Density-matrix conditions for a 12-site piece of the triangular lattice in the attractive Hubbard model

The sites, with one orbital each, lie on a triangular grid:

   1           2
 3   4       5   6   7
       8   9      10
        11  12

The 16 nearest-neighbour bonds are 3–4, 5–6–7, 8–9, 11–12, 1–3, 1–4, 2–5, 2–6, 4–8, 5–9, 6–10, 7–10, 8–11, 9–11 and 9–12. The Hamiltonian is H = −t Σ hᵢⱼ + U Σ nᵢ↑nᵢ↓, where hᵢⱼ = Σσ (c†ᵢσ cⱼσ + h.c.) hops along a bond. Here t = 1 and U = −2, so energies are in units of t.

We bound E₀, the lowest energy of this finite lattice model with 13 electrons and any spin, by minimizing ⟨H⟩ under conditions that every two-electron density matrix obeys. The dual solutions are verified in interval arithmetic.

Bounds are rounded outwards (lower ones down, upper ones up). Gaps, gains and their percentages come from the printed numbers.

The one-electron levels are −2.918, −2.475, −2.010, −1.030, −0.194, 0.502, 1 (three times), 1.406, 1.657 and 2.061, so 13 free electrons leave an open shell, with one in the three orbitals at 1. The best determinant found gives E₀ ≤ −22.705 and a Lanczos vector of spin 1/2 over 731,808 determinants gives E₀ ≤ −23.322, a correlation energy of 0.617.

Averaged over spin rotations and the four permutations of the sites that preserve H, the one- and two-electron density matrices have 2967 distinct entries, which fix ⟨H⟩ and are tied by ⟨Σnᵢ⟩ = 13 and ⟨c†c(Σnᵢ − 13)⟩ = 0. Condition D asks for ⟨A†A⟩ ≥ 0 for every combination A of products cc, which gives blocks of 78 singlet and 66 triplet pairs. Alone, it lets all 78 electron pairs take the ground state of two electrons with the one-body terms divided by 12. That energy is at least −2.0460 for a singlet and −0.4494 for a triplet, so E₀ ≥ 78×(−2.0460) = −159.5880. This puts 5.38 electrons in one orbital.

Q does the same for c†c†, and G for c†c less a constant, with 144 charge and 144 spin operators. T1 and T2 ask for ⟨A†A + AA†⟩ ≥ 0 with A made of ccc or of c†cc, in which three-electron terms cancel. Here their terms lie on at most two sites or on one of the 20 connected triples. Symmetry splits the blocks further.

conditions | largest block | seconds | E₀ ≥ | gap/correlation energy
DQ | 57 | 10 | −113.784 | 14662%
DG | 102 | 17 | −24.169 | 137%
DQG | 102 | 18 | −23.894 | 93%
DQG + T1 | 124 | 20 | −23.886 | 91%
DQG + T2 terms within a bond | 102 | 14 | −23.893 | 93%
DQG + T2 terms on any two sites | 286 | 20 | −23.854 | 86%
DQG + T1 + T2 | 382 | 42 | −23.782 | 75%

The optima found violate the missing conditions by these lowest eigenvalues, for A with a unit vector of coefficients over distinct products of spin orbitals.

optimum | Q (singlet, triplet) | G (charge, spin) | T1 (spin ½, 3/2) | T2 (spin ½, 3/2)
D | −2.9, −2.8 | −19, −30 | −3.7, −3.6 | −30, −30
DQ | imposed | −4.5, −4.5 | −0.50, −0.49 | −4.5, −4.5
DG | −0.11, −0.034 | imposed | −0.029, −0.0058 | −0.068, −0.025
DQG | imposed | imposed | −0.018, −0.0021 | −0.018, −0.011
DQG + T1 | imposed | imposed | imposed | −0.016, −0.010

A most violated T2 operator at the DQG optimum has 2%, 74% and 24% of its weight on one, two and three sites. Of the 0.112 that T1 and T2 gain together, T1 alone brings 7% and T2 within bonds 1%. Taking one block out of DQG lowers its unrounded bound by 89.455 for G's spin block, 0.071 for Q's singlets, 0.024 for G's charge block, 0.015 for D's singlets, 0.008 for Q's triplets and 0.001 for D's triplets. Some of the uncertified optimal moments compare with the symmetry-averaged trial state's as follows.

moment | DQ | DQG | all five | trial state
⟨n₁⟩ | 1.072 | 1.000 | 1.015 | 0.856
⟨n₂⟩ | 1.060 | 1.520 | 1.530 | 1.563
⟨n₄⟩ | 1.104 | 0.876 | 0.897 | 1.134
⟨n₅⟩ | 1.085 | 1.319 | 1.324 | 1.330
⟨n₆⟩ | 1.138 | 0.709 | 0.707 | 0.700
⟨n₁↑n₁↓⟩ | 4.692 | 0.373 | 0.377 | 0.263
⟨n₂↑n₂↓⟩ | 4.741 | 0.652 | 0.652 | 0.661
⟨n₄↑n₄↓⟩ | 4.558 | 0.282 | 0.282 | 0.353
⟨n₅↑n₅↓⟩ | 4.633 | 0.513 | 0.507 | 0.501
⟨n₆↑n₆↓⟩ | 4.408 | 0.187 | 0.174 | 0.162
⟨h₁₃⟩ | 0.144 | 1.077 | 1.077 | 1.465
⟨h₁₄⟩ | 0.169 | 0.913 | 0.894 | 0.747
⟨h₂₅⟩ | 0.136 | 0.447 | 0.440 | 0.426
⟨h₂₆⟩ | 0.155 | 1.002 | 1.004 | 1.001
⟨h₄₈⟩ | 0.100 | 1.070 | 1.087 | 1.117
⟨S₁·S₃⟩ | −0.011 | −0.100 | −0.102 | −0.143
⟨S₁·S₄⟩ | −0.016 | −0.066 | −0.068 | −0.040
⟨S₂·S₅⟩ | −0.010 | −0.028 | −0.030 | −0.027
⟨S₂·S₆⟩ | −0.014 | −0.073 | −0.076 | −0.078
natural occupation 6 | 1.000 | 1.800 | 1.807 | 1.857
natural occupation 7 | 1.000 | 0.462 | 0.477 | 0.958
natural occupation 8 | 1.000 | 0.432 | 0.389 | 0.123

As U varies, the first three rungs give these lower bounds.

U | best determinant | trial spin | E₀ ≤ | DQ | DG | DQG | last gap/correlation energy
−4 | −31.313 | 1/2 | −32.830 | −225.274 | −34.689 | −34.188 | 90%
1 | −11.749 | 1/2 | −11.933 | −12.648 | −12.137 | −12.016 | 45%
2 | −8.342 | 1/2 | −9.036 | −10.815 | −9.651 | −9.370 | 48%
4 | −3.067 | 1/2 | −4.366 | −7.919 | −5.942 | −5.396 | 79%
8 | 3.392 | 1/2 | 2.087 | −3.122 | −0.988 | 0.262 | 140%
16 | 12.421 | 1/2 | 11.589 | 5.466 | 5.587 | 9.285 | 277%